Consistent marginals for the spin-(½, 1) Ising chain with a field along z

Each cell n ∈ ℤ has spins aₙ and bₙ of lengths ½ and 1 (ħ = 1), and

H = Σₙ [−aˣₙbˣₙ − bˣₙaˣₙ₊₁ − 0.5 (aᶻₙ + bᶻₙ)].

Bound the ground-state energy per cell, e, by requiring a cluster's density matrix to look translation invariant.

Gaps and percentages come from the printed, rounded numbers, unless stated otherwise.

On the consecutive sites b₁, a₂, b₂, a₃, b₃ (written b₁…b₃), sharing each term equally among its copies gives

K = −(1/2) (aˣ₂bˣ₂ + aˣ₃bˣ₃ + bˣ₁aˣ₂ + bˣ₂aˣ₃) − (1/4) (aᶻ₂ + aᶻ₃) − (1/6) (bᶻ₁ + bᶻ₂ + bᶻ₃),

whose translates add up to H. The sectors of K begin at −1.16712 for even parity of the number of steps down from all spins up and −1.164 for odd. So e ≥ −1.1672 (bounds are verified and rounded outwards). Averaged over translations, the true state has the same reduced density matrix (marginal) on b₁a₂b₂ and b₂a₃b₃, and minimizing ⟨K⟩ under that condition raises the bound to −1.1560. To see what matters, each row below requires one more operator to have the same mean on all its copies in the cluster. Each was picked for its gain and simplicity, from up to 13 tried at that step.

operator | copies' means in the previous optimal density matrix | e ≥ | part of the full gain so far | lost if only this row is dropped (from unrounded values)
bᶻₙ | 0.60, 0.36, 0.60 | −1.1568 | 93% | 11%
aʸₙbʸₙ | −0.026, −0.038 | −1.1566 | 95% | under 0.1%
(bᶻₙ)²aᶻₙ₊₁bᶻₙ₊₁ | 0.091, 0.082 | −1.1565 | 96% | 0.2%
bˣₙaˣₙ₊₁ | 0.421, 0.417 | −1.1564 | 96% | 3%
aˣₙbˣₙ | 0.417, 0.420 | −1.1562 | 98% | 2%

The multipliers of these conditions add terms that cancel between translates. Rounded, they give the certificate

K′ = −0.68 aˣ₂bˣ₂ − 0.32 aˣ₃bˣ₃ − 0.32 bˣ₁aˣ₂ − 0.68 bˣ₂aˣ₃ − 0.25 aᶻ₂ − 0.25 aᶻ₃ − 0.08 bᶻ₁ − 0.34 bᶻ₂ − 0.08 bᶻ₃ + 0.02 (bᶻ₁)²aᶻ₂bᶻ₂ − 0.02 (bᶻ₂)²aᶻ₃bᶻ₃.

The multiplier of aʸₙbʸₙ rounds to zero. The sectors of K′ begin at −1.15621 for even parity and −1.154 for odd. So e ≥ −1.1563. The last row's −1.1562 uses the multipliers before rounding, and the full −1.1560 uses all the conditions, in separate certificates.

Matrix-product states of bond dimension χ give e ≤ −1.15469 (χ = 2 to 32). The best product state found has −1.15244, so the correlation energy is about 0.00225. The table's three lower bounds impose no condition, equal means for the terms of H, and equal marginals. The gap from the third to −1.15469 is given relative to the correlation energy.

best cluster tried of each length | states | no condition | terms of H | marginals | gap | time
b₁a₂b₂ | 18 | −1.166 | −1.166 | −1.166 | 503% | 0.03 s
a₁…b₂ | 36 | −1.195 | −1.1588 | −1.1588 | 183% | 0.04 s
b₁…b₃ | 108 | −1.1672 | −1.1563 | −1.1560 | 58% | 0.09 s
a₁…b₃ | 216 | −1.177 | −1.15542 | −1.15528 | 26% | 0.4 s
a₁…a₄ | 432 | −1.1606 | −1.15509 | −1.15497 | 12% | 4 s

Hence −1.15497 ≤ e ≤ −1.15469. The lower bound comes from the marginals on a₁…a₄, by a separate certificate that is not printed. On a₁…a₄, operators outside H close 30% of the gap left at −1.15509.

uncertified mean | optimum on 5 spins | on 7 | trial state
aˣₙbˣₙ | 0.420 | 0.422 | 0.423
bˣₙaˣₙ₊₁ | 0.420 | 0.422 | 0.423
aᶻₙ | 0.150 | 0.147 | 0.145
bᶻₙ | 0.483 | 0.474 | 0.471
aʸₙbʸₙ | −0.026 | −0.020 | −0.018
(bᶻₙ)²aᶻₙ₊₁bᶻₙ₊₁ | 0.078 | 0.063 | 0.057

The optimum has entropy under 0.01 bits on b₁…b₃ but 1.00 on b₁a₂b₂, a drop that no translation-invariant state can have. On a₁…a₄ the drop is 1.0 bits.

With coefficient g on O = aᶻₙ + bᶻₙ, equal marginals within a₁…b₃ and freshly optimized trial states with χ ≤ 16 give:

g | e ≥ | e ≤ | product state | gap | ⟨O⟩ at the optimum | in the trial state
−0.25 | −1.038927 | −1.038924 | −1.038798 | 2.4% | 0.310 | 0.310
−0.5 | −1.15528 | −1.15469 | −1.15244 | 26% | 0.625 | 0.616
−0.75 | −1.3579 | −1.3492 | −1.3350 | 61% | 1.007 | 0.957
−1 | −1.6493 | −1.6435 | −1.5811 | 9.3% | 1.286 | 1.311
−1.5 | −2.33904 | −2.33828 | −2.25000 | 0.86% | 1.431 | 1.434